Which solvable potential comes closest to a potential that changes its power?

In the continuum in three dimensions, H = −∇² + V(r) (ħ = 1, mass ½), with V(r) = 30r²/(1 + r). With n radial nodes, bound the levels (n = 1, ℓ = 2), (n = 2, ℓ = 1), (n = 3, ℓ = 0) and (n = 2, ℓ = 3) by pointwise comparison with solvable potentials. Errors, in brackets, are relative to the kinetic energy.

Bounds are rounded outwards (lower ones down, upper ones up). Errors and the gap come from the printed numbers.

Let U be V plus the centrifugal term. If U − W ≥ c everywhere, min–max puts each level above c plus W's level, and U − W ≤ c puts it below. Each c is proved in interval arithmetic, for rounded parameters. Only some of the forms tried are listed. On each side the last is the best, leaving aside any that barely improves on a simpler one. Errors are measured from the middle of the node count's interval.

For n = 1, ℓ = 2, U = 30r²/(1 + r) + 6/r², and a validated node count gives 38.386 < E < 38.387, with a kinetic energy near 15.8.
- The Coulomb form, W = s(s − 1)/r² − b/r, has the level −b²/(2n + 2s)². With s = 3 and b = 29: W = 6/r² − 29/r and U − W ≥ 43.64, tightest at r ≈ 1.1. Adding −(29/8)² ≈ −13.141 gives E ≥ 30.4 (51%).
- The Pöschl–Teller form, W = α²s(s − 1)/sinh²(αr) − α²b(b + 1) sech²(αr), has the level −α²(b − s − 2n)² if b > s + 2n. With α = 0.39, s = 2.91 and b = 23.2: W = 0.84538701/sinh²(0.39r) − 85.395024 sech²(0.39r) and U − W ≥ 89.137, tightest at r ≈ 0.63. Adding −(0.39·18.29)² ≈ −50.881 gives E ≥ 38.25 (0.86%).
- From below, the search found no gain from moving s away from 3 in the Coulomb form.
- The oscillator form, W = s(s − 1)/r² + b²r², has the level b(4n + 2s + 1). With s = 3 and b = 3.01: W = 6/r² + 9.0601r² and U − W ≤ 6.76, tightest at r ≈ 1.4. Adding 3.01·11 ≈ 33.11 gives E ≤ 39.9 (9.6%).
- The trigonometric Rosen–Morse form, W = s(s − 1)α²/sin²(αr) − bα cot(αr), has the level −b²/(2n + 2s)² + α²(n + s)² inside a wall at π/α. With α = 0.94, s = 4.14 and b = 26.1: W = 11.48644656/sin²(0.94r) − 24.534 cot(0.94r) and U − W ≤ 22.027, tightest at r ≈ 0.63 and 1.7. Adding 4.8316² − (26.1/10.28)² ≈ 16.898 gives E ≤ 38.93 (3.4%).
- From above, the search found no gain from moving s away from 3 in the oscillator form.
The gap is 4.3%. This is how far the two best curves lie from U:
r | 0.42 | 0.65 | 1.4 | 1.8 | 2.1
probability inside r | 2% | 15% | 48% | 87% | 98%
Pöschl–Teller, below | 0.52 | 0.003 | 0.11 | 0.04 | 0.43
trigonometric Rosen–Morse, above | 3.05 | 0.02 | 0.34 | 0.11 | 2.03

For n = 2, ℓ = 1, U = 30r²/(1 + r) + 2/r², and a validated node count gives 43.614 < E < 43.615, with a kinetic energy near 17.8.
- Pöschl–Teller, with α = 0.39, s = 1.94 and b = 23.6: W = 0.27736956/sinh²(0.39r) − 88.303176 sech²(0.39r) and U − W ≥ 90.756, tightest at r ≈ 0.44 and 1.9. Adding −(0.39·17.66)² ≈ −47.4363 gives E ≥ 43.31 (1.7%).
- Oscillator, with s = 2 and b = 2.9: W = 2/r² + 8.41r² and U − W ≤ 8.08, tightest at r ≈ 1.5. Adding 2.9·13 ≈ 37.70 gives E ≤ 45.8 (12%).
- Trigonometric Rosen–Morse, with α = 0.97, s = 3.15 and b = 22.4: W = 6.37224525/sin²(0.97r) − 21.728 cot(0.97r) and U − W ≤ 25.01, tightest at r ≈ 0.46 and 1.9. Adding 4.9955² − (22.4/10.3)² ≈ 20.23 gives E ≤ 45.3 (9.5%).

For n = 3, ℓ = 0, U = 30r²/(1 + r), and a validated node count gives 48.813 < E < 48.814, with a kinetic energy near 19.7.
- Pöschl–Teller, with α = 0.4, s = 0.97 and b = 23: W = −0.004656/sinh²(0.4r) − 88.32 sech²(0.4r) and U − W ≥ 89.368, tightest at r ≈ 0.25 and 1.9. Adding −(0.4·16.03)² ≈ −41.114 gives E ≥ 48.25 (2.9%).
- Trigonometric Rosen–Morse, with α = 1, s = 2.28 and b = 18.3: W = 2.9184/sin²(r) − 18.3 cot(r) and U − W ≤ 28.13, tightest at r ≈ 0.33 and 2.0. Adding 5.28² − (18.3/10.56)² ≈ 24.88 gives E ≤ 53.1 (22%).
- Oscillator, with s = 1 and b = 2.81: W = 7.8961r² and U − W ≤ 9.33, tightest at r ≈ 1.6. Adding 2.81·15 ≈ 42.15 gives E ≤ 51.5 (14%).

For n = 2, ℓ = 3, U = 30r²/(1 + r) + 12/r², and a validated node count gives 54.614 < E < 54.615, with a kinetic energy near 21.9.
- Coulomb, with s = 4 and b = 50.5: W = 12/r² − 50.5/r and U − W ≥ 60.55, tightest at r ≈ 1.4. Adding −(50.5/12)² ≈ −17.71 gives E ≥ 42.8 (54%).
- Pöschl–Teller, with α = 0.32, s = 3.86 and b = 32.2: W = 1.13045504/sinh²(0.32r) − 109.469696 sech²(0.32r) and U − W ≥ 115.064, tightest at r ≈ 2.2. Adding −(0.32·24.34)² ≈ −60.665 gives E ≥ 54.39 (1.0%).
- Oscillator, with s = 4 and b = 2.71: W = 12/r² + 7.3441r² and U − W ≤ 10.93, tightest at r ≈ 1.8. Adding 2.71·17 ≈ 46.07 gives E ≤ 57.0 (11%).
- Trigonometric Rosen–Morse, with α = 0.74, s = 5.61 and b = 43.4: W = 14.16208596/sin²(0.74r) − 32.116 cot(0.74r) and U − W ≤ 31.809, tightest at r ≈ 0.74 and 2.2. Adding 5.6314² − (43.4/15.22)² ≈ 23.582 gives E ≤ 55.40 (3.6%).

By these comparisons, the step from (n = 1, ℓ = 2) up to (n = 2, ℓ = 1) is between 4.3 and 7.1, which proves their order.